Moment hierarchy for a compass–Heisenberg-type model on a four-coordinated cubic net, K = (−1, −1), J = 0.3

Spins 1/2 with Pauli matrices σ = (X, Y, Z) sit on an infinite four-coordinated cubic net. Its 3D cell has twelve sites (A1 to A12), and A4(0,−1,0) is A4 shifted by (0,−1,0) cells. Each cell's 24 bonds form two symmetry classes:
class 1, K₁ = −1: x-bonds A1–A2, A1–A4, A2–A4(0,−1,0), A3–A11(1,1,1), A3–A12, A5–A6, A5–A7(1,0,0), A6–A7, A8–A9(0,0,1), A8–A10, A9–A10, A11–A12 (making chains)
class 2, K₂ = −1: y-bonds A1–A3, A2–A9, A4–A6(0,1,0), A5–A11(1,0,1), A7–A10, A8–A12(0,0,1); z-bonds A1–A10, A2–A5, A3–A7(1,1,0), A4–A12, A6–A8, A9–A11 (making chains)
H = Σ K σᵞᵢσᵞⱼ + J Σ σᵢ·σⱼ counts each bond once, with J = 0.3. Here γ is the bond's own axis. Bound the ground-state energy per site, e.

Bounds and proved ranges are rounded outwards (lower ends down, upper ends up). Gaps and percentages come from the printed numbers.

Let k₁, k₂ be the means of ⟨σᵞσᵞ⟩ over each class and c₁, c₂ those of ⟨σ·σ⟩ over each class. Then e = −k₁ − k₂ + 0.3 c₁ + 0.3 c₂. A symmetry that permutes the bonds' axes permutes X, Y and Z with them, by a rotation that includes time reversal if the permutation is odd. One bond is diagonal in Bell states, with levels 0.1, 1.3, −0.7, −0.7. Term by term, e ≥ −2 × 0.7 = −1.4000.

Any state bounds e from above. These repeat a unit along the given cell vectors, perhaps with commuting or disjoint gates on top, so that interval arithmetic can evaluate them on the infinite lattice.
optimized unit | repeated by | e ≤
twelve unentangled spins | (1,0,0) (0,1,0) (0,0,1) | −0.8 + 10⁻⁶
twelve spins with 24 commuting gates exp(−iθSᶻSᶻ), one a bond, in local axes | (1,0,0) (0,1,0) (0,0,1) | −0.8672
one 12-site cluster | (1,0,0) (0,1,0) (0,0,1) | −0.8497
two 12-site clusters joined by six 4-site gates | (1,1,2) (1,0,0) (0,1,0) | −0.8694

The matrix ⟨P†Q⟩ over any list of operators is positive semidefinite in every state. A ground state averaged over symmetries keeps its energy, so entries can be equated under translations and 24 point operations, and many vanish or coincide by spin symmetries and time reversal. Optimizing over the remaining entries, or moments, is a semidefinite program, whose dual certificate is verified in interval arithmetic. The list is centred on A1, with 1 included, and reach is the sum of an operator's sites' distances from the centre, in bonds. For example, with A1, A2, A3, A10 as sites 0 to 3, the matrix's real part includes
P \ Q | X₀ | X₁ | X₂ | iZ₀Y₂ | iZ₀Y₃
X₀ | 1 | k₁ | ⟨X₀X₂⟩ | k₂ | ⟨Y₀Y₃⟩
X₁ | k₁ | 1 | ⟨X₁X₂⟩ | 0 | 0
X₂ | ⟨X₀X₂⟩ | ⟨X₁X₂⟩ | 1 | −⟨Y₀Y₃⟩ | 0
iZ₀Y₂ | k₂ | 0 | −⟨Y₀Y₃⟩ | 1 | ⟨Y₂Y₃⟩
iZ₀Y₃ | ⟨Y₀Y₃⟩ | 0 | 0 | ⟨Y₂Y₃⟩ | 1

rung | operators added (how many) | moments | e ≥ | relative gap to −0.8694 | uncertified k₁, k₂, c₁, c₂ | seconds
1 | X, Y, Z to reach 1 (15); H's own bond strings to reach 1 (12) | 14 | −1.0595 | 22% | 0.90, 0.29, 0.84, −0.38 | <0.1
2 | X, Y, Z to reach 2 (45); H's own bond strings to reach 3 (48) | 322 | −1.0108 | 16% | 0.79, 0.42, 0.67, 0.001 | <0.1
3 | other Pauli strings on bonds to reach 1 (24) | 322 | −0.9408 | 8.2% | 0.85, 0.29, 0.78, −0.11 | <0.1
4 | products of spins two steps apart to reach 2 (144) | 1239 | −0.9167 | 5.4% | 0.82, 0.31, 0.75, −0.03 | 0.6
5 | three-spin products to reach 2 (162) | 1239 | −0.9046 | 4.0% | 0.82, 0.31, 0.75, −0.01 | 0.7
6 | other Pauli strings on bonds to reach 3 (96); three-spin products to reach 4 (540) | 3470 | −0.8910 | 2.5% | 0.84, 0.28, 0.78, −0.04 | 17
Three-spin products live on connected triples.

Starting from rung 5's −0.9046, each group of operators is either dropped or extended by one shell, and the extensions' gains were used to choose rung 6:
operators | e ≥ if dropped | next reach (how many) | moments | e ≥ if extended
X, Y, Z | −0.9046 | 3 (105) | 2300 | −0.8982
H's own bond strings | −0.9084 | 5 (132) | 3177 | −0.8972
other Pauli strings on bonds | −0.9046 | 3 (96) | 2007 | −0.8979
products of spins two steps apart | −0.9214 | not run | – | –
three-spin products | −0.9167 | 3 (486) | 2007 | −0.8921
Dropping products of spins two steps apart costs most, 0.0168 or 48% of that rung's gap. Of the extensions that were run, that of three-spin products gains most, 0.0125 or 36% of that rung's gap. Adding other Pauli strings on bonds gained 0.07 at first, but none of that is lost by dropping them now.

Rung 6 raises the −1.4000 found by hand to −0.8910, with a separate certificate that isn't printed. So −0.8910 ≤ e ≤ −0.8694, which is 0.0694 to 0.0910 below the unentangled state's −0.8. Diagonalizing 12 sites with periods (1,0,0) (0,1,0) (0,0,1) gives an uncertified −0.8763. Minimizing and maximizing a mean under rung 5 and e ≤ −0.8694 bounds it too.
symmetry-averaged mean | rung 6, uncertified | best trial state | proved range
k₁ | 0.836 | 0.907 | 0.557 to 0.966
k₂ | 0.276 | 0.195 | 0.116 to 0.490
c₁ | 0.779 | 0.897 | not run
c₂ | −0.040 | −0.120 | −0.314 to 0.308

At other values of J, rung 5 and a state with commuting gates, its repeating unit and angles chosen afresh for each row, give these bounds, beside the rung's uncertified means:
J | e ≥ | e ≤ | relative gap | k₁ | k₂ | c₁ | c₂
−0.3 | −1.6951 | −1.6848 | 0.61% | 0.92 | 0.20 | 0.94 | 0.96
−0.1 | −1.3249 | −1.3060 | 1.4% | 0.87 | 0.28 | 0.88 | 0.90
0.1 | −1.0671 | −1.0336 | 3.2% | 0.83 | 0.33 | 0.80 | 0.09
0.5 | −0.8088 | −0.7419 | 9.0% | 0.45 | 0.18 | 0.10 | −0.45
0.7 | −1.1700 | −1.0602 | 10% | −0.16 | −0.46 | −1.14 | −1.42
1.1 | −2.2673 | −2.0688 | 9.6% | −0.29 | −0.53 | −1.35 | −1.45